The saturation field of the spin-2 Heisenberg J₁–J₂ chain with single-ion anisotropy

Each site n ∈ ℤ has a spin Sₙ of length 2 (ħ = 1), and

H = H₀ − h Sᶻ_total, with H₀ = Σₙ [Sₙ·Sₙ₊₁ + Sₙ·Sₙ₊₂ + (Sᶻₙ)²].

Bracket h_sat, the least h at which the polarized state is a ground state.

Upper bounds are rounded up, after adding a tiny safety margin.

The polarized state has ⟨H₀⟩ = 12 per site. A magnon (one spin lowered by a step) of momentum k costs h + T(k), with T(k) = −11 + 4 cos k + 4 cos 2k.

With u = cos k, h + T = h + 8u² + 4u − 15. This is h − 3 at k = 0 and h − 11 at k = π. Over all k, the largest root in h occurs at cos k = −1/4. Below it a magnon lowers the energy, so h_sat ≥ h₁ = 15.5, where h + T = 8(u + 0.25)².

For each spin let ν = s − Sᶻ and β = S⁺/√(2s). Then, summing the quadratic form over sites, H = const + β†(h + T)β + V, with

V = Σₙ [νₙνₙ₊₁ + νₙνₙ₊₂ + (h − 7) νₙ(νₙ − 1)/4].

At h = 15.5, with |A|² = A†A, β†(h + T)β = Σₙ [(1/8) |2S⁺ₙ + S⁺ₙ₊₁ + 2S⁺ₙ₊₂|²]. Every part is nonnegative at h₁, so h_sat = h₁ exactly.

For comparison, H is the sum of the translates of

K = (1/2) (S₁·S₂ + S₂·S₃) + S₁·S₃ + (1/3) [(Sᶻ₁)² + (Sᶻ₂)² + (Sᶻ₃)²] − h[(1/3) (Sᶻ₁ + Sᶻ₂ + Sᶻ₃)],

whose polarized state lies below all its states with 1, 2, 3 and 4 magnons beyond h ≈ 18.00000, 15.955, 13.890 and 11.813 respectively (no larger number needs more than the highest of these), so h_sat ≤ 18.00001. Adding to K the best terms that cancel between translates gives 15.50001.

With coupling g on (Sᶻₙ)², the cluster S₁S₂S₃ confirms each h₁ as h_sat to 0.00001:

g | h₁ | reached at
−1 | 9.5 | cos k = −1/4
0.25 | 13.25 | cos k = −1/4
0.5 | 14 | cos k = −1/4
1.5 | 17 | cos k = −1/4
2 | 18.5 | cos k = −1/4
3 | 21.5 | cos k = −1/4